Testing the largest local energy for a quadratic-plus-quartic potential on the half-line

(a) A particle on the half-line x > 0, with ψ(0) = 0, has H = −d²/dx² + V with V = x⁴/2 − x²/2 (ħ²/2m = 1). E₀ is its lowest energy. Writing ψ = xf(x) makes f a radial function in 3 dimensions, with ∇²f = f″ + 2f′/x and weight x². Let φ > 0 stand for f and have −φ′/φ = W, where W = x/2 − x². Prove or refute the claim E₀ ≤ sup Hφ/φ.
(b) As in (a), with V = x⁴ − x²/2 and W = x − 4x².
(c) As in (a), with V = 4x⁴ − x²/2 and W = x − 3x².

Bounds are rounded outwards (lower ones down, upper ones up). Gaps and percentages come from the rounded numbers as printed.

(a) The local energy is U = Hφ/φ = V + div W − W², where div W = W′ + 2W/x. Here
  div W = 3/2 − 4x and W² = x⁴ − x³ + x²/4
  U = −x⁴/2 + x³ − 3x²/4 − 4x + 3/2
  3/2 − U = x⁴/2 − x³ + 3x²/4 + 4x = (1/2)x²(x − 1)² + x²/4 + 4x ≥ 0
so sup U ≤ 3/2 = 1.5. That would bound E₀ if φ were a trial state, but it is not normalizable.

The other half of Barta's inequality, E₀ ≥ inf U, holds for any other W too, and needs no decay. With W = ax, U = x⁴/2 − (a² + 1/2)x² + 3a, and inf U is largest near a = 1.00. For W = x,
  div W = 3 and W² = x²
  U = x⁴/2 − 3x²/2 + 3
  U − 15/8 = x⁴/2 − 3x²/2 + 9/8 = (1/2)(x² − 3/2)² ≥ 0
so E₀ ≥ 15/8 > 1.87. That exceeds 3/2, so the claim is false.

Upper bound. The state f = e^(−ax²/2) has ⟨xⁿ⁺²⟩/⟨xⁿ⟩ = (n + 3)/(2a), and kinetic energy 3a/2. So ⟨H⟩ = 3a/2 + 15/(8a²) − 3/(4a), which has a minimum near a = 1.23, and a = 4/3 gives E₀ ≤ 2 + 135/128 − 9/16 = 319/128 < 2.50.

So 1.87 ≤ E₀ ≤ 2.50, a gap of 25% of the zero-point energy (2.54). Numerically (uncertified) E₀ ≈ 2.417. On the same scale the lower bound misses it by 22%, and the upper by 3.3%.

(b) Here
  div W = 3 − 16x and W² = 16x⁴ − 8x³ + x²
  U = −15x⁴ + 8x³ − 3x²/2 − 16x + 3
  3 − U = 15x⁴ − 8x³ + 3x²/2 + 16x = 15x²(x − 4/15)² + 13x²/30 + 16x ≥ 0
so sup U ≤ 3. That would bound E₀ if φ were a trial state, but it is not normalizable.

With W = bx² + a, U = (1 − b²)x⁴ − (2ab + 1/2)x² + 4bx − a² + 2a/x, and inf U is largest near a = 0.505 and b = 0.965. For W = 19x²/20 + 11/20,
  div W = 19x/5 + 11/(10x) and W² = 361x⁴/400 + 209x²/200 + 121/400
  U = 39x⁴/400 − 309x²/200 + 19x/5 − 121/400 + 11/(10x)
  x(U − 469/150) = 39x⁵/400 − 309x³/200 + 19x²/5 − 823x/240 + 11/10 = (x − 5/3)²[(x − 1)²(39x/400 + 31/100) + (21/100)(x − 1/2)²] + (67/720)(x − 1)² ≥ 0
so E₀ ≥ 469/150 > 3.126. That exceeds 3, so the claim is false.

Upper bound. The state f = e^(−ax²/2) has ⟨xⁿ⁺²⟩/⟨xⁿ⟩ = (n + 3)/(2a), and kinetic energy 3a/2. So ⟨H⟩ = 3a/2 + 15/(4a²) − 3/(4a), which has a minimum near a = 1.61, and a = 3/2 gives E₀ ≤ 9/4 + 5/3 − 1/2 = 41/12 < 3.417.

So 3.126 ≤ E₀ ≤ 3.417, a gap of 8.6% of the zero-point energy (3.40). Numerically (uncertified) E₀ ≈ 3.3338. On the same scale the lower bound misses it by 6.1%, and the upper by 2.4%.

(c) Here
  div W = 3 − 12x and W² = 9x⁴ − 6x³ + x²
  U = −5x⁴ + 6x³ − 3x²/2 − 12x + 3
  3 − U = 5x⁴ − 6x³ + 3x²/2 + 12x = 5x²(x − 2)² + 14x(x − 37/56)² + 1319x/224 ≥ 0
so sup U ≤ 3. That would bound E₀ if φ were a trial state, but it is not normalizable.

With W = ax, U = 4x⁴ − (a² + 1/2)x² + 3a, and inf U is largest near a = 2.22. For W = 2x,
  div W = 6 and W² = 4x²
  U = 4x⁴ − 9x²/2 + 6
  U − 303/64 = 4x⁴ − 9x²/2 + 81/64 = 4(x² − 9/16)² ≥ 0
so E₀ ≥ 303/64 > 4.73. That exceeds 3, so the claim is false.

Upper bound. The state f = e^(−ax²/2) has ⟨xⁿ⁺²⟩/⟨xⁿ⟩ = (n + 3)/(2a), and kinetic energy 3a/2. So ⟨H⟩ = 3a/2 + 15/a² − 3/(4a), which has a minimum near a = 2.65, and a = 5/2 gives E₀ ≤ 15/4 + 12/5 − 3/10 = 117/20 = 5.85.

So 4.73 ≤ E₀ ≤ 5.85, a gap of 19% of the zero-point energy (5.76). Numerically (uncertified) E₀ ≈ 5.744. On the same scale the lower bound misses it by 18%, and the upper by 1.8%.